Weighted clusters for the spin-1 XY model with single-ion anisotropy on a partly bond-decorated rutile net, J = (1, 0.5, 0.8), Δ = 0, D = 2

Spins 1 sit on the infinite rutile net with an extra site on each bond of one kind. Its 3D cell has ten sites (A1, A2, B1 to B4, C1 to C4), and C2(−1,1,0) is C2 shifted by (−1,1,0) cells. Each cell's 16 bonds form three symmetry classes:
class 1, J₁ = 1: A1–C3, A1–C4, A2–C1, A2–C2 (making three-site paths)
class 2, J₂ = 0.5: B1–C1, B2–C2(−1,1,0), B3–C4(1,0,0), B4–C3(0,−1,0) (making dimers)
class 3, J₃ = 0.8: A1–B1, A1–B1(0,0,−1), A1–B2, A1–B2(0,0,−1), A2–B3, A2–B3(0,0,1), A2–B4, A2–B4(0,0,1) (original bonds, making one-dimensional strands)
H = Σ J (SˣᵢSˣⱼ + SʸᵢSʸⱼ + Δ SᶻᵢSᶻⱼ) + D Σ (Sᶻᵢ)² counts each bond once, with Δ = 0, D = 2 and ħ = 1. Bound the ground-state energy per site, e.

Bounds are rounded outwards (lower ones down, upper ones up), and the levels in the term-by-term sum down. Gaps and percentages come from the printed numbers.

Let t₁, t₂, t₃ be the means of ⟨SˣSˣ + SʸSʸ⟩ over each class, z₁, z₂, z₃ those of ⟨SᶻSᶻ⟩ over each class and q(A), q(B), q(C) those of ⟨(Sᶻ)²⟩ over each letter's sites. Then e = 0.4 t₁ + 0.2 t₂ + 0.64 t₃ + 0.4 q(A) + 0.8 q(B) + 0.8 q(C). One bond splits by its total Sᶻ, with levels ±√2, 0, −1, 1, 0 in class 1; ±√0.5, 0, −0.5, 0.5, 0 in class 2; ±√1.28, 0, −0.8, 0.8, 0 in class 3. (Sᶻ)² is 0 or 1. Term by term, e ≥ −(2/5) × 1.4143 − (2/5) × 0.7072 − (4/5) × 1.1314 > −1.7538.

Any state bounds e from above. These repeat a unit along the given cell vectors, perhaps with commuting or disjoint gates on top, so that interval arithmetic can evaluate them on the infinite lattice.
optimized unit | repeated by | e ≤
ten unentangled spins | (1,0,0) (0,1,0) (0,0,1) | −0.4769
two 10-site clusters | (1,0,1) (1,0,−1) (0,1,1) | −0.5327
two 10-site clusters joined by four 3-site and four 2-site gates | (1,0,0) (0,1,1) (0,1,−1) | −0.5545

For Anderson's cluster bound, spread one cell's total couplings, 4 for t₁, 2 for t₂, 6.4 for t₃, 0 for z₁, 0 for z₂, 0 for z₃, 4 for q(A), 8 for q(B) and 8 for q(C), over the matching terms in a cluster, to make an operator W. Averaged over its symmetry copies, ⟨W⟩ = 10e in the ground state, so e ≥ λ/10 for its lowest eigenvalue λ. The weights can be tuned, and other terms added with weights that cancel over equivalent places, since neither changes that average. These are four of 24 clusters tried with tuned weights, each the best trade-off of bound and simplicity in its size range, except III, picked as a weaker contrast:
I, a class-3 bond with four of its seven neighbours: A1, B1, C1, A1(0,0,1), C3, C4
II, a class-3 bond with five of its seven neighbours: A1, B1, B2, A1(0,0,1), C1, C3, C4
III, B1 with its three neighbours and three further sites: B1, C1, A2, A1, A1(0,0,1), B2(0,0,1), B2(0,0,−1)
IV, A1 with its six neighbours and two further sites: A1, C3, C4, B3(−1,0,0), B4(0,1,0), B1, B2, B1(0,0,−1), B2(0,0,−1)

The table has certified lower bounds on e, with the number of free weights in brackets. The gap is from a row's best bound to the best trial state's energy, relative to 1.8878, that state's depth below the infinite-temperature energy 4/3.
cluster | sites | bonds by class | equal weights | tuned weights | added pair terms | added three-site terms | gap | seconds
I | 6 | 2+1+2 | −0.6986 | −0.6748 (4) | −0.6719 (8) | −0.6718 (19) | 6.2% | 0.8
II | 7 | 2+1+4 | −0.6866 | −0.6492 (9) | −0.6446 (18) | −0.6442 (73) | 4.8% | 4
III | 7 | 1+1+4 | −0.7440 | −0.6931 (4) | −0.6931 (5) | −0.6931 (7) | 7.3% | 1
IV | 9 | 2+2+4 | −0.6364 | −0.6255 (1) | none free | not run | 3.8% | 3
On IV, tuned weights close 13% of the gap from −0.6364 and added pair terms none. The 6 sites of I beat the 7 of III by 0.0213.

Number the sites of IV from 1 to 9. Each row's terms share its weight evenly.
for | terms | equal weight | mean in a ground state of that W | tuned weight
t₁ | 1–2, 1–3 | 4 | −0.823 | 4
t₂ | 2–5, 3–4 | 2 | −0.761 | 2
t₃ | 1–6, 1–7, 1–8, 1–9 | 6.4 | −0.960 | 6.4
z₁ | 1–2, 1–3 | 0 | −0.050 | 0
z₂ | 2–5, 3–4 | 0 | −0.056 | 0
z₃ | 1–6, 1–7, 1–8, 1–9 | 0 | −0.066 | 0
q(A) | 1 | 4 | 0.380 | 4
q(B) | 4, 5 | 8/3 | 0.120 | 1
q(B) | 6, 7, 8, 9 | 16/3 | 0.242 | 7
q(C) | 2, 3 | 8 | 0.183 | 8
Equal weights let q(B) be 0.120 on site 4 but 0.242 on the equivalent site 6. Tuning gives these two terms the weights 0.50 and 1.8, and both means become 0.208 in a mixture of the tuned W's lowest states. For total Sᶻ = 0, 1, 2, 3, 4, W's lowest levels are −6.2545, −5.9657, −5.2920, −4.2133, −2.5552, and no other sector goes below the least of them. With these rounded weights, interval Cholesky factorization proves W ≥ −6.2545, so e ≥ −0.6255.

So −0.6255 ≤ e ≤ −0.5545, which is 0.0776 to 0.1486 below the unentangled state's −0.4769.
uncertified mean | optimum of cluster IV | best trial state | difference × coefficient in e
t₁ | −0.8483 | −0.8740 | −0.0103
t₂ | −0.8900 | −0.7583 | 0.0263
t₃ | −0.9146 | −0.8832 | 0.0201
z₁ | −0.0530 | −0.0548 | 0.0000
z₂ | −0.0759 | −0.0325 | 0.0000
z₃ | −0.0607 | −0.0432 | 0.0000
q(A) | 0.3747 | 0.3759 | 0.0005
q(B) | 0.2079 | 0.2543 | 0.0371
q(C) | 0.2013 | 0.1977 | −0.0029
The last column adds up to 0.0708, which differs from cluster IV's gap of 0.0710 owing to rounding.

Retuning cluster II, without added terms, at other values of D gives these bounds, beside some of its uncertified means:
D | e ≥ | q(A) | q(B) | q(C)
0.5 | −1.1356 | 0.46 | 0.43 | 0.37
1 | −0.9446 | 0.43 | 0.37 | 0.30
1.5 | −0.7830 | 0.39 | 0.31 | 0.23
2.5 | −0.5414 | 0.29 | 0.21 | 0.13
3 | −0.4567 | 0.24 | 0.16 | 0.09
4 | −0.3405 | 0.15 | 0.10 | 0.05
Used as a trial state at another D, the original ground state has energy e + (0.2 q(A) + 0.4 q(B) + 0.4 q(C))(D − 2), which can't be below that row's bound. Since e ≤ −0.5545, D = 4 gives 0.2 q(A) + 0.4 q(B) + 0.4 q(C) ≥ (−0.3405 + 0.5545)/2 ≥ 0.107 and D = 0.5 gives 0.2 q(A) + 0.4 q(B) + 0.4 q(C) ≤ (−1.1356 + 0.5545)/(−1.5) ≤ 0.388.